Nucleation of superconductivity in a film in a reversing magnetic field

The linearized Ginzburg–Landau operator H = −∂²/∂x² + (−i∂/∂y − A(x))² + V(x) acts in the continuum strip, with ∂ψ/∂x = 0 at x = 0 and ∂ψ/∂x = 0 at x = 3.5. The field B = A′ is 0.5 for 0 < x < 1, 0 for 1 < x < 1.5 and −1 for 1.5 < x < 3.5, and A(0) = 0. V is 0.5 for 0 < x < 1, and otherwise 0. Enclose E, the bottom of the spectrum.

Bounds are rounded outwards (lower ones down, upper ones up), and the least values of G and the parabolas' minima are rounded down. Gaps come from the printed numbers.

Here A = ½x, 0.5 and −x + 2 in turn. For ψ = e^(iky)f(x), the potential for f is (A − k)² + V, with lowest level E(k).

From above, take f = 63 + 4x − 4x² on 0 < x < 3.5.
x | ∫f² | ∫f′² | ∫Af² | ∫A²f²
0 to 1 | 60803/15 | 16/3 | 60803/60 | 141577/420
1 to 1.5 | 57053/30 | 56/3 | 57053/60 | 57053/120
1.5 to 3.5 | 67936/15 | 1664/3 | −19376/15 | 173128/105
The best k is ⟨A⟩ ≈ 0.0641, with energy 0.0552 + 0.2348 − 0.0041 + 0.1933 (the last from V), so E ≤ 0.480.

At k = 0.1, for any continuous F, expanding ∫(f′ + Ff)² ≥ 0 bounds E(k) by the least of G = F′ − F² + (A − 0.1)² + V.
x | F | G | least
0 to 0.25 | −0.08x | 0.43 − 0.1x + 0.2436x² | 0.419
0.25 to 0.5 | 0.01 − 0.12x | 0.3899 − 0.0976x + 0.2356x² | 0.380
0.5 to 0.75 | 0.01 − 0.12x | 0.3899 − 0.0976x + 0.2356x² | 0.400
0.75 to 1 | 0.04 − 0.16x | 0.3484 − 0.0872x + 0.2244x² | 0.409
1 to 1.25 | −0.36 + 0.24x | 0.2704 + 0.1728x − 0.0576x² | 0.385
1.25 to 1.5 | −0.36 + 0.24x | 0.2704 + 0.1728x − 0.0576x² | 0.396
1.5 to 1.75 | −0.6 + 0.4x | 3.65 − 3.32x + 0.84x² | 0.412
1.75 to 2 | −0.67 + 0.44x | 3.6011 − 3.2104x + 0.8064x² | 0.405
2 to 2.25 | −0.67 + 0.44x | 3.6011 − 3.2104x + 0.8064x² | 0.405
2.25 to 2.5 | −0.49 + 0.36x | 3.7299 − 3.4472x + 0.8704x² | 0.380
2.5 to 2.75 | −0.09 + 0.2x | 3.8019 − 3.764x + 0.96x² | 0.391
2.75 to 3 | 0.79 − 0.12x | 2.8659 − 3.6104x + 0.9856x² | 0.390
3 to 3.25 | 2.35 − 0.64x | −2.5525 − 0.792x + 0.5904x² | 0.385
3.25 to 3.5 | 4.69 − 1.36x | −19.7461 + 8.9568x − 0.8496x² | 0.389
The boundary terms have the right sign, as F(0) = 0 ≥ 0 and F(3.5) = −0.07 ≤ 0, so E(0.1) ≥ 0.380, against an uncertified estimate of 0.463.

A ranges from −1.5 to 0.5, and beyond those k the potential only rises. In between, E(k) − k² is a minimum of functions linear in k, so it's concave and lies above its chords. Fine step potentials bound E(k) at each node:
k | E(k) ≥ | parabola below E back to the last node (rounded) | its minimum
−1.5 | 0.993 | – | –
−0.7 | 0.536 | k² + 1.6288k + 1.1861 | 0.522 at −0.81
−0.4 | 0.511 | k² + 1.0167k + 0.7577 | 0.499 at −0.51
−0.1 | 0.475 | k² + 0.3800k + 0.5030 | 0.466 at −0.19
0 | 0.465 | k² + 0.4650 | 0.465 at 0
0.1 | 0.462 | k² − 0.1300k + 0.4650 | 0.460 at 0.07
0.2 | 0.469 | k² − 0.2300k + 0.4750 | 0.461 at 0.12
0.5 | 0.571 | k² − 0.3600k + 0.5010 | 0.469 at 0.2
The weakest stretch, 0 to 0.1, gives E ≥ 0.460.

Finite elements at k = 0.086 give E ≤ 0.462463. Adding nodes where the bound is weakest, with each E(k) bounded to five places:
nodes | weakest k | lower | gap/max abs(B) | seconds
2 | −0.39 | −0.23 | 0.69 | 0.07
4 | −0.73 | 0.401 | 0.061 | 0.1
7 | 0.16 | 0.4584 | 0.0041 | 0.2
11 | 0.06 | 0.462381 | 8.2e-5 | 0.3
12 | 0.08 | 0.462411 | 5.2e-5 | 0.3
With 12 nodes, the parabolas stay above the unrounded upper bound outside [0.07, 0.1], so any minimizing k lies there.

At k = 0.086, ⟨x⟩ ≈ 1.41, ⟨(A − k)²⟩ ≈ 0.214 and E″ ≈ 0.96, and the regions hold 0.3635, 0.1928 and 0.4437 of the state (uncertified).